Bose–Hubbard model on the triangular lattice at filling 3/4

Each site of the infinite triangular lattice holds any number of bosons, n = b†b. A site has 6 neighbours.
H = −Σ_⟨ij⟩ K_ij + Σ u_i, with K_ij = b_i†b_j + h.c. and u = 30n(n − 1).
Bound e, the lowest energy per site at mean density ⟨n⟩ = 3/4.

Bounds and percentage ranges are rounded outwards (lower ends down, upper ends up). Gaps and other percentages come from the printed numbers.

Anderson's bound writes H as a sum of overlapping cluster Hamiltonians h, each at least its lowest level. A chemical potential handles the density: replacing u by v = u − 3.7n shifts e by −2.775. Each h conserves N = Σ n, so small N can be diagonalized (levels at or near the minimum are rounded down, to certified floors). For the tail of large N, h is bounded by a sum of one-site floors, since ±K_ij ≤ n_i + n_j.
A bond has h = −K₁₂ + (1/6)(v₁ + v₂). On |1, 1⟩, |2, 0⟩ (symmetrized) it is [−37/30, −2; −2, 263/30]. For N = 0…2 the lowest levels are 0, −1.617, −1.6185. For whole n the floor is 5n² − (397/60)n ≥ 8n − 577/60 on each end, so h ≥ 8N − 577/30, which is at least 4.7666 from N = 3 on. So e ≥ 2.775 + 3 × (−1.6185) ≥ −2.081.

For the star of bonds around a site, let h be 0.48u − 1.61n at the centre, plus the mean of 0.52u − 1.55n − 3K over its 6 neighbours. For N = 0…8 the lowest levels are 0, −2.333, −3.032, −3.525, −3.86, −4.0419, −4.041, −3.724, 0.683. For whole n the floor is 14.4n² − 19.01n ≥ 5n − 9.61 on the centre and 2.6n² − (403/120)n ≥ 5n − 379/60 on each of 6 tips, so h ≥ 5N − 47.51, which is at least −2.51 from N = 9 on. The stars add up to H with u replaced by u − 3.16n, so e ≥ 2.37 − 4.0419 ≥ −1.672.

Trial states bound e from above. The best Gutzwiller product of one-site states that was found has probabilities P(0), P(1), … ≈ 0.254, 0.742, 0.004, <0.001, … with |⟨b⟩| = 0.51. From its unrounded amplitudes, on-site energy 0.2433 and hopping −1.5717 give e ≤ −1.328. Products of clusters of 2 sites, holding 1/6 of the bonds, give −1.345. Those of 3 sites, holding 1/3 of the bonds, give −1.365. Those of 4 sites, holding 5/12 of the bonds, give −1.376.

In the table, a cluster's bonds first have equal weights within a class, each with its share of its ends. Then each u, n and bond gets its own weight. The chemical potential is optimized for every entry. Sectors up to the listed N are certified one by one, on symmetric states, which hold the lowest level by Perron–Frobenius. A double star is a bond and every bond that touches it. A star's rim is the bonds among its tips. Gaps from the reweighted bounds to −1.376 are relative to T = 1.64, the size of the hopping energy in the cluster product.
clusters | sites | N ≤ | states in the largest sector | e ≥ (equal) | e ≥ (reweighted) | gap | seconds
bonds | 2 | 24 | 13 | −2.078 | −2.078 | 43% | 0.1
triangles | 3 | 6 | 7 | −1.939 | −1.939 | 34% | 0.05
two triangles on one bond | 4 | 7 | 40 | −1.915 | −1.913 | 33% | 0.2
stars | 7 | 11 | 169 | −1.673 | −1.672 | 18% | 0.3
stars with their rims | 7 | 11 | 1164 | −1.658 | −1.646 | 16% | 0.8
double stars | 10 | 15 | 34464 | −1.622 | −1.607 | 14% | 19

Once averaged over the lattice's symmetries, a state has the same ⟨n⟩, ⟨u⟩ and ⟨K⟩ throughout each class, and reweighting exploits that. The optimum of the equally weighted double stars has these uncertified averages:
part | averages | its best share of the class's u or K
α: 2 sites of degree 6 | ⟨n⟩ = 0.73, ⟨u⟩ = 0.296 | 0.58
β: 6 sites of degree 1 | ⟨n⟩ = 0.79, ⟨u⟩ = 0.384 | 0.24
γ: 2 sites of degree 2 | ⟨n⟩ = 0.75, ⟨u⟩ = 0.348 | 0.18
1 bond α–α | ⟨K⟩ = 0.58 | 0.18
6 bonds α–β | ⟨K⟩ = 0.66 | 0.47
4 bonds α–γ | ⟨K⟩ = 0.65 | 0.35
After reweighting, ⟨u⟩ = 0.327 on sites and ⟨K⟩ = 0.64 on bonds. Leaving the weights of n, of u or of the bonds unoptimized gives −1.615, −1.608 or −1.618. With all weights free, also making equivalent sites agree on every P(n) up to n = 4 adds nothing visible. At the reweighted optimum (−1.607) the 10-site cluster has N = 7 and 8 with weights 0.50 and 0.50, and P(n) ≈ 0.256, 0.739, 0.005, <0.001, … on a site of degree 6, against 0.255, 0.741, 0.004, <0.001, … in the cluster product. Thus −1.607 ≤ e ≤ −1.376, and the Gutzwiller bound is too high by 2.9% to 18% of T.

With the hopping scaled by s, using reweighted stars with their rims:
s | e ≥ | Gutzwiller e ≤ | its largest |⟨b⟩|
1/4 | −0.347 | −0.292 | 0.45
1/2 | −0.737 | −0.608 | 0.47
3/4 | −1.170 | −0.952 | 0.49
5/4 | −2.165 | −1.740 | 0.54
3/2 | −2.727 | −2.192 | 0.56
2 | −3.974 | −3.231 | 0.61
As e is concave in s, the true hopping energy at s = 1 is at least (−3.974 + 1.376)/1 = −2.598 and at most (−1.376 + 0.347)/0.75 = −1.372.